Moment hierarchy for the mixed-field Ising antiferromagnet on the square lattice, g = 4, h = 0.8

Spins 1/2 with Pauli matrices X, Y, Z sit on the infinite square lattice. Its 2D cell has one site (A), and A(1,0) is A shifted by (1,0) cells. Each cell's two bonds are equivalent, with J = 1: A–A(1,0), A–A(0,1).
H = Σ J ZᵢZⱼ − h Σ Xᵢ − g Σ Zᵢ counts each bond once, with g = 4 and h = 0.8. Bound the ground-state energy per site, e.

Bounds and proved ranges are rounded outwards (lower ends down, upper ends up). Gaps and percentages come from the printed numbers.

Let z be the mean of ⟨ZZ⟩ over the bonds, x that of ⟨X⟩ over the sites and m that of ⟨Z⟩ over the sites. Then e = 2z − 0.8 x − 4m. Squares give a first bound. Products are symmetrized, so that anticommuting strings cancel, and a string outside H is bounded by ±1.
Call A site 0 and A(1,0), A(−1,0), A(0,1), A(0,−1) sites 1 to 4, with T₁ = Z₀Z₁+Z₀Z₂+Z₀Z₃+Z₀Z₄, T₂ = X₀ and T₃ = Z₀. For V = −1.05 − 0.24 T₁ + 0.38 T₂ + T₃,
  0 ≤ V² = 1.1025 + 0.504 T₁ − 0.798 T₂ − 2.1 T₃ + 0.0576 T₁² − 0.1824 T₁T₂ − 0.48 T₁T₃ + 0.1444 T₂² + 0.76 T₂T₃ + T₃².
On average T₁ = 4z, T₂ = x, T₃ = m, T₁² ≤ 16, T₁T₂ = 0, T₁T₃ = 4m, T₂² = 1, T₂T₃ = 0 and T₃² = 1, so 2.016 z − 0.798 x − 4.02 m ≥ −3.1685.
Multiplying by 0.9921 gives e ≥ −3.14347 + R, with the remainder R = −0.00008 z − 0.00831 x − 0.01176 m (rounded away from zero). Since z ≤ 1, x ≤ 1 and m ≤ 1, R ≥ −0.02015. So e ≥ −3.1637.

Any state bounds e from above. These repeat a unit along the given cell vectors, perhaps with commuting or disjoint gates on top, so that interval arithmetic can evaluate them on the infinite lattice.
optimized unit | repeated by | e ≤
two unentangled spins | (1,1) (1,−1) | −2.4419
two spins with 4 commuting gates exp(−iθSᶻSᶻ), one a bond, in local axes | (1,1) (1,−1) | −2.4588
one 16-site cluster | (4,0) (0,4) | −2.4574
one 16-site cluster joined by three 4-site gates | (4,0) (0,4) | −2.4728

The matrix ⟨P†Q⟩ over any list of operators is positive semidefinite in every state. A ground state averaged over symmetries keeps its energy, so entries can be equated under translations and 8 point operations, and many vanish or coincide by spin symmetries and time reversal. Optimizing over the remaining entries, or moments, is a semidefinite program, whose dual certificate is verified in interval arithmetic. The list is centred on A, with 1 included, and reach is the sum of an operator's sites' distances from the centre, in bonds. For example, with A, A(1,0), A(−1,0), A(0,1) as sites 0 to 3, the matrix's real part includes
P \ Q | Z₀ | Z₁ | Z₂ | Z₃ | iY₀
Z₀ | 1 | z | z | z | x
Z₁ | z | 1 | ⟨Z₁Z₂⟩ | ⟨Z₁Z₃⟩ | 0
Z₂ | z | ⟨Z₁Z₂⟩ | 1 | ⟨Z₁Z₃⟩ | 0
Z₃ | z | ⟨Z₁Z₃⟩ | ⟨Z₁Z₃⟩ | 1 | 0
iY₀ | x | 0 | 0 | 0 | 1

rung | operators added (how many) | moments | e ≥ | relative gap to −2.4728 | uncertified z, x, m | seconds
1 | X, Y, Z to reach 1 (15); H's own bond strings to reach 1 (4) | 18 | −2.5235 | 2.1% | 0.07, 0.68, 0.53 | <0.1
2 | X, Y, Z to reach 3 (75); H's own bond strings to reach 5 (36) | 128 | −2.5062 | 1.4% | 0.11, 0.66, 0.55 | 0.1
3 | other Pauli strings on bonds to reach 1 (32) | 274 | −2.4832 | 0.42% | 0.23, 0.66, 0.61 | 0.3
4 | products of spins two steps apart to reach 2 (126) | 829 | −2.4798 | 0.28% | 0.26, 0.66, 0.62 | 2
5 | X, Y, Z to reach 5 (183); H's own bond strings to reach 7 (64); other Pauli strings on bonds to reach 3 (128) | 2175 | −2.4776 | 0.19% | 0.29, 0.67, 0.63 | 18
Three-spin products live on connected triples.

Starting from rung 4's −2.4798, each group of operators is either dropped or extended by one shell, and the extensions' gains were used to choose rung 5:
operators | e ≥ if dropped | next reach (how many) | moments | e ≥ if extended
X, Y, Z | −2.4830 | 4 (123) | 1099 | −2.4789
H's own bond strings | −2.4800 | 7 (64) | 994 | −2.4793
other Pauli strings on bonds | −2.4850 | 3 (128) | 1394 | −2.4787
products of spins two steps apart | −2.4832 | not run | – | –
three-spin products | absent | 2 (162) | 1496 | −2.4791
Dropping other Pauli strings on bonds costs most, 0.0052 or 74% of that rung's gap. Of the extensions that were run, that of other Pauli strings on bonds gains most, 0.0011 or 16% of that rung's gap.

Rung 5 raises the −3.1637 worked out above to −2.4776, with a separate certificate that isn't printed. So −2.4776 ≤ e ≤ −2.4728, which is 0.0309 to 0.0357 below the unentangled state's −2.4419. Diagonalizing 16 sites with periods (4,0) (0,4) gives an uncertified −2.4795, which the lower bound rules out for the infinite lattice. Minimizing and maximizing a mean under rung 4 and e ≤ −2.4728 bounds it too.
symmetry-averaged mean | rung 5, uncertified | best trial state | proved range
z | 0.293 | 0.352 | 0.071 to 0.420
x | 0.666 | 0.670 | 0.618 to 0.709
m | 0.633 | 0.660 | 0.523 to 0.698
ZZ on A–A(1,1) (2 steps) | 0.466 | not run | 0.400 to 0.534
ZZ on A–A(2,0) (2 steps) | 0.447 | not run | 0.368 to 0.526
ZZ on A–A(2,1) (3 steps) | 0.364 | not run | 0.113 to 0.481
ZZ on A–A(3,0) (3 steps) | 0.373 | not run | not run
ZZ on A–A(2,2) (4 steps) | 0.430 | not run | not run

At other values of g, rung 4 and a state with commuting gates, its repeating unit and angles chosen afresh for each row, give these bounds, beside the rung's uncertified means:
g | e ≥ | e ≤ | relative gap | z | x | m | ZZ on A–A(1,1)
1 | −2.0858 | −2.0854 | 0.019% | −0.95 | 0.22 | 0.01 | 0.95
2 | −2.1061 | −2.1053 | 0.038% | −0.91 | 0.26 | 0.03 | 0.92
3 | −2.1700 | −2.1676 | 0.11% | −0.75 | 0.40 | 0.12 | 0.78
5 | −3.2437 | −3.2426 | 0.034% | 0.72 | 0.50 | 0.86 | 0.74
6 | −4.1480 | −4.1478 | 0.0048% | 0.88 | 0.34 | 0.94 | 0.88
8 | −6.0787 | −6.0786 | 0.0016% | 0.96 | 0.19 | 0.98 | 0.96